Sum-rule bounds on the π polarizability of boroxine

Boroxine, B₃H₃O₃, is the planar ring O–BH–O–BH–O–BH, numbered 1 to 6 in that order. The ring atoms lie on a circle in the yz plane, with z pointing from its centre to O1 and numbers increasing from +z towards +y, and outside bonds are radial. Its bonds, and their symmetric copies, are O1–B2 = 1.37 and B–H = 1.19 Å. Ĥ is the Coulomb Hamiltonian of 6 π electrons (36 more are frozen) in 6 orbitals: π₁² π₂² π₃² of Hartree–Fock (RHF) in cc-pVDZ, and the 3 virtual π combinations closest to the STO-3G space. Its rounded integrals define a finite-basis problem, not the continuum one. Energies are in Eh, with totals counted from E(RHF) = −300.708 Eh. The Fock levels are π₁ −0.640, π₂ −0.544, π₃ −0.544, π₄ 0.231, π₅ 0.231 and π₆ 0.352. Percentages are uncertified weights of vectors in excitations i → a of the RHF determinant (only the largest are listed).

ψ is the lowest of 95 ¹A₁ states (in C₂v). An excited state n, at ω above it, has strength s = |⟨n|Z|ψ⟩|², where Z sums the electrons' coordinates. Bound α_zz = 2Σs/ω in atomic units, from the sums m_k = Σsωᵏ, which are expectation values in ψ, and a sharp floor under ω. Bounds are rounded outwards. Widths are taken from the printed bounds; other table entries, intermediate steps and diagnostics use unrounded values.

Z takes ψ into 94 excited ¹A₁ states, as 38% π₂ → π₄, 38% π₃ → π₅ and 11% π₁ → π₅. The lowest (42% π₃ → π₅) has ω ≥ Δ = 0.478. Both ψ and Δ come from an untimed diagonalization, and are then verified. The sums are m₀ = 2.34327, m₁ = 1.18179, m₂ = 0.603104 and m₃ = 0.315139. Putting every ω at Δ gives Unsöld's α_zz ≤ 2m₀/Δ = 4.6865/0.478 ≈ 9.81. The mean is a₁ = m₁/m₀ = 0.50433, so by convexity α_zz ≥ 4.6865/0.50433 ≈ 9.292. With the variance b₁² = m₂/m₀ − a₁² ≈ 0.00302, the worst case is a 2×2 matrix with elements a₁, b₁ and a* that has one level at Δ. That needs a* = 0.478 + 0.00302/(0.50433 − 0.478) ≈ 0.593, so α_zz ≤ 4.6865/(0.50433 − 0.00302/0.5928) ≈ 9.388. From m₃ the true element is a₂ ≈ 1.044, and 4.6865/(0.50433 − 0.00302/1.044) ≈ 9.346 is a lower bound again. In general the sums through m_2k fix k Lanczos steps, and α_zz = 2m₀/(a₁ − b₁²/(a₂ − b₂²/…)). As the derivatives of 1/ω alternate in sign, this is too low when cut off after a_k (Gauss), and too high when closed by the a* that puts a pole at Δ (Radau):
k | a_k | b_k | a* | α_zz ≥ | ≤ | width/middle
1 | 0.5043 | 0.05499 | 0.5928 | 9.292 | 9.388 | 1.0%
2 | 1.044 | 0.4294 | 0.8863 | 9.346 | 9.360 | 0.15%
3 | 1.108 | 0.2552 | 0.7723 | 9.3564 | 9.3575 | 0.012%

The 3 steps take 0.2 ms. At k = 2, Gauss puts the rounded strengths 2.320 at 0.499 and 0.024 at 1.050, and Radau 1.580 at 0.478, 0.758 at 0.553 and 0.005 at 1.404. The uncertified spectrum's main lines are 2.07 at 0.489 (45% π₂ → π₄), 0.0488 at 0.571 (84% π₁ → π₅) and 0.217 at 0.606 (84% π₃ → π₆). Radau's pole at Δ gives 71% of its bound, but that level is dark. The upper side has 19% of the unrounded slack. The oscillator strengths sum to 2m₁ = 2.36, against 6 active electrons.

At a frequency ν < 0.478, 2/ω becomes 1/(ω − ν) + 1/(ω + ν). At k = 3, the ν² coefficient of α_zz lies in [37.750, 37.810], and α_zz(ν) in:
ν | k = 1 | k = 2 | k = 3
0.14 | [10.06, 10.22] | [10.142, 10.168] | [10.1605, 10.1633]
0.29 | [13.88, 14.43] | [14.09, 14.26] | [14.191, 14.221]
0.43 | [34.0, 44.6] | [36.2, 41.6] | [38.2, 40.7]